Effective mass along ∇z from the ground state's density, in a base-centred orthorhombic lattice with space group Cmcm

In the infinite continuum, H = −∇² + (∇²√ρ)/√ρ has ground state √ρ, where

ρ = 1 − 0.35 C₁ − 0.5 C₂
C₁ = cos x sin y sin z
C₂ = sin 2y sin z

The coordinates are the phases of the reciprocal basis vectors, in which ∇² = ∂x² + 0.75∂y² + 1.25∂z². For small k along ∇z the lowest band is φ|k|². Bound φ = m/m*, which is also a mean-field condensate's superfluid fraction at this density.

Bounds are rounded outwards (lower ones down, upper ones up). Percentages come from the printed numbers.

For periodic u, the state √ρ exp(iκ(z + u)) has energy κ²J, where J = ⟨ρ|∇(z + u)|²⟩ is a mean over the cell. The best u is exact to order κ², so φ = min J/1.25. Subdividing the cell proves 0.23 ≤ ρ ≤ 1.77, so φ ≥ 0.23. By Cauchy–Schwarz, any conserved current also gives a lower bound. A uniform one gives φ ≥ 1/⟨1/ρ⟩ ≥ 0.90, and straight streamlines (Leggett) the mean of each line's harmonic mean, φ ≥ 0.91. At fixed z, ρ averages to 1, so no u(z) improves on φ ≤ 1.

Any u has a residual r = ∇·ρ∇(z + u), and correcting it would lower J by exactly ⟨r (−∇·ρ∇)⁻¹ r⟩. Replacing ρ there by its extremes puts the minimum between J − R/0.23 and J − R/1.77, where R = ⟨r (−∇²)⁻¹ r⟩. These nine waves are needed, with −∇²f = tf:

wave | t | mean square
f₁ = cos x sin y cos z | 3 | 1/8
f₂ = sin 2y cos z | 4.25 | 1/4
f₃ = sin 2z | 5 | 1/2
f₄ = cos x cos y sin 2z | 6.75 | 1/8
f₅ = cos 2y sin 2z | 8 | 1/4
f₆ = cos 2x sin 2z | 9 | 1/4
f₇ = cos 2x cos 2y sin 2z | 12 | 1/8
f₈ = cos x cos 3y sin 2z | 12.75 | 1/8
f₉ = cos 4y sin 2z | 17 | 1/4

∇z·∇C₁ = 1.25 f₁ and ∇z·∇C₂ = 1.25 f₂. So u = 0 has r = −0.4375 f₁ − 0.625 f₂ and R = 0.4375²×(1/8)/3 + 0.625²×(1/4)/4.25 ≈ 0.03095, giving 0.892 ≤ φ ≤ 0.987, which gains nothing from below. Next vary u in f₁ and f₂.

−∇·(C₁∇f₁) = (5/16) f₃ − (1/2) f₅ + (9/16) f₆ − (3/4) f₇
−∇·(C₂∇f₁) = (11/16) f₄ − (23/16) f₈
−∇·(C₁∇f₂) = f₄ − (7/4) f₈
−∇·(C₂∇f₂) = (5/8) f₃ − (17/8) f₉

With coefficients c₁ and c₂, J = 1.25 + 0.109375 c₁ + 0.3125 c₂ + 0.375 c₁² + 1.0625 c₂². Near its minimum, u = −0.15 f₁ − 0.15 f₂ has J ≈ 1.21906 and
r = 0.0125 f₁ + 0.0125 f₂ − 0.06328125 f₃ − 0.1040625 f₄ + 0.02625 f₅ − 0.02953125 f₆ + 0.039375 f₇ + 0.1996875 f₈ + 0.159375 f₉.
Then R ≈ 0.00144 (its largest parts being 28% from f₃, 27% from f₈ and 26% from f₉), so 0.9702 ≤ φ ≤ 0.9746. The best u has the symmetry of ∇z·∇ρ, and all such waves up to a cutoff give:

symmetrized waves in u | J/1.25 ≤ | φ ≥ | φ ≤ | width/(1 − φ) | time
2 with t ≤ 4.25 | 0.9753 | 0.9704 | 0.9747 | 16% | 1 ms
5 with t ≤ 8 | 0.9748 | 0.9718 | 0.9744 | 10% | 2 ms
11 with t ≤ 12.75 | 0.9744 | 0.9727 | 0.9742 | 5.8% | 0.8 ms
27 with t ≤ 21 | 0.97399 | 0.97382 | 0.97397 | 0.58% | 1 ms
61 with t ≤ 38.25 | 0.973937 | 0.973919 | 0.973935 | 0.061% | 2 ms
135 with t ≤ 63.75 | 0.9739319 | 0.9739298 | 0.9739317 | 0.0073% | 3 ms
298 with t ≤ 108 | 0.97393125 | 0.97393113 | 0.97393124 | 0.00042% | 6 ms

So 1.02676653 ≤ m*/m ≤ 1.02676665. Second order in ρ − 1 gives 1 − 0.03095/1.25, which is provably too high, by about 5.0% of 1 − φ. Along ∇x, φ lies in [0.9946, 0.9947], so that direction is lighter. Along ∇y, φ lies in [0.9488, 0.9489], so that direction is heavier.

Changing the modulation gives:

ρ | second order | certified φ
1 − 0.175 C₁ − 0.25 C₂ | 0.9938 | [0.9937, 0.9938]
1 − 0.5 C₂ | 0.9816 | [0.9811, 0.9812]
1 − 0.35 C₁ | 0.9936 | [0.9935, 0.9936]